Delsarte–Yudin bounds for 27 particles on a circle with the double-Gaussian potential exp(−r²) − 0.25 exp(−0.25r²)

N = 27 classical particles lie on the unit circle in ℝ², and r is the chord between two. The energy E sums exp(−r²) − 0.25 exp(−0.25r²) over all 351 pairs, and E₀ is its minimum. Particles may coincide.

Bounds, including those on the energy's second difference in N, are rounded outwards (lower ones down, upper ones up). Gaps and the slack on the trial come from the printed bounds.

Write exp(−r²) − 0.25 exp(−0.25r²) as f(t), with t = x·y = 1 − r²/2. For a pair at the angle θ put P_k(t) = cos kθ. By the addition theorem, each structure factor S_k = 1 + (2/27) Σ_pairs P_k(t) is a sum of squares. For h = Σ c_k P_k,
E = 364.5 c₀ − 13.5 h(1) + Σ_pairs (f − h) + 13.5 Σ_(k≥1) c_k S_k,
so E₀ ≥ 364.5 c₀ − 13.5 h(1) if h ≤ f and c₁, c₂, … ≥ 0. Numerically f = 0.147 + 0.352 P₁ + 0.177 P₂ + 0.0568 P₃ + 0.0137 P₄ + 0.00266 P₅ + 0.000433 P₆ + (6.08×10⁻⁵) P₇ + (7.50×10⁻⁶) P₈ + … No coefficient with 1 ≤ k ≤ 20 is below −10⁻⁵.

Linear programs find h, and interval arithmetic proves h ≤ f. The dual optimum (uncertified) gives a particle w partners at each contact point t, and its first negative S_k shows the least degree worth trying next.
degree | t (w) with w ≥ 0.01 | f(t) | lower bound | next S_k ≤ −0.002 (k ≤ 30) | seconds
1 | −0.038 (26) | −0.023 | −8.3 | S₂ = −25 | 0.03
2 | −1 (8.9), 0.46 (17.1) | −0.074, 0.149 | 25.5 | S₃ = −25 | 0.02
3 | −0.713 (13.3), 0.672 (12.7) | −0.074, 0.307 | 39.15 | S₄ = −25 | 0.04
4 | −1 (5.4), −0.321 (10.7), 0.778 (10) | −0.074, −0.058, 0.418 | 42.693 | S₅ = −25 | 0.03
5 | −0.868 (8.9), −0.016 (8.9), 0.838 (8.2) | −0.074, −0.019, 0.493 | 43.408 | S₆ = −25 | 0.03
7 | −0.925 (6.7), −0.391 (6.7), 0.365 (6.6), 0.901 (6) | −0.074, −0.063, 0.099, 0.582 | 43.54504 | S₈ = −24 | 0.03
9 | −0.952 (5.4), −0.593 (5.4), −0.012 (5.3), 0.57 (5.3), 0.931 (4.7) | −0.074, −0.071, −0.019, 0.222, 0.63 | 43.54741 | S₁₀ = −24 | 0.03
12 | −1 (2.1), …, −0.13 (4.1), 0.34 (4.1), 0.73 (4), 0.953 (3.5) | −0.074, …, −0.038, 0.087, 0.364, 0.666 | 43.5474445 | S₁₃ = −23 | 0.02

The best of 300 descents has, numerically, 27 inequivalent sites, with t from −0.995 to 0.978. Its S_k start 0, 0, 0, 0, 0, 0, 2×10⁻¹¹, 1×10⁻⁹. Its verified energy gives 43.5474445 ≤ E₀ ≤ 43.5474446. Random positions average 51.685, so the correlation energy (the amount that the upper bound saves) is 8.138. Relative to the correlation energy, the gap is 637% at degree 1, 222% at 2, 54% at 3, 10% at 4, 1.7% at 5, 0.030% at 7, 0.00043% at 9 and under 0.0001% at 12.

A short certificate is exactly
h = 0.1472483 + 0.352328 P₁ + 0.176802 P₂ + 0.05678 P₃ + 0.013681 P₄ + 0.002657 P₅ + 0.000433 P₆ + 0.000061 P₇ + 0.000007 P₈ + 0.000001 P₉,
with h ≤ f proved on 9 subintervals. It has h(1) = 0.7499983 against f(1) = 0.75, so E₀ ≥ 43.547028. Its slack on the trial is 0.000417. From unrounded values, the S_k supply under 0.1% of that. The table shares out the rest, assigning the trial's pairs to the nearest local minimum of f − h.
t | P₁, P₂, P₃, P₄, P₅, P₆, P₇, P₈, P₉ | f | h | pairs | share of slack
−0.938 | −0.938, 0.76, −0.487, 0.154, 0.198, −0.525, 0.788, −0.952, 0.999 | −0.0741320 | −0.0741320 | 108 | 30.7%
−0.367 | −0.367, −0.731, 0.903, 0.068, −0.953, 0.632, 0.489, −0.991, 0.238 | −0.0612528 | −0.0612536 | 81 | 21.5%
0.354 | 0.354, −0.749, −0.885, 0.123, 0.972, 0.565, −0.572, −0.97, −0.115 | 0.0937273 | 0.0937266 | 81 | 19.5%
0.936 | 0.936, 0.752, 0.472, 0.132, −0.226, −0.554, −0.812, −0.965, −0.995 | 0.6377267 | 0.6377255 | 81 | 28.3%

The same h gives E₀ ≥ 0.07362415N² − 0.37499915N for every N.
N | lower | trial's sites × occupancy | upper
25 | 36.640115 | 25×1 | 36.640471
26 | 40.019947 | 26×1 | 40.020333
27 | 43.547028 | 27×1 | 43.5474446
28 | 47.221357 | 28×1 | 47.221806
29 | 51.042934 | 2×2 + 25×1 | 51.043417
With the best bounds for 27, this puts E₀(28) − 2E₀(27) + E₀(26) between 0.14641 and 0.14725.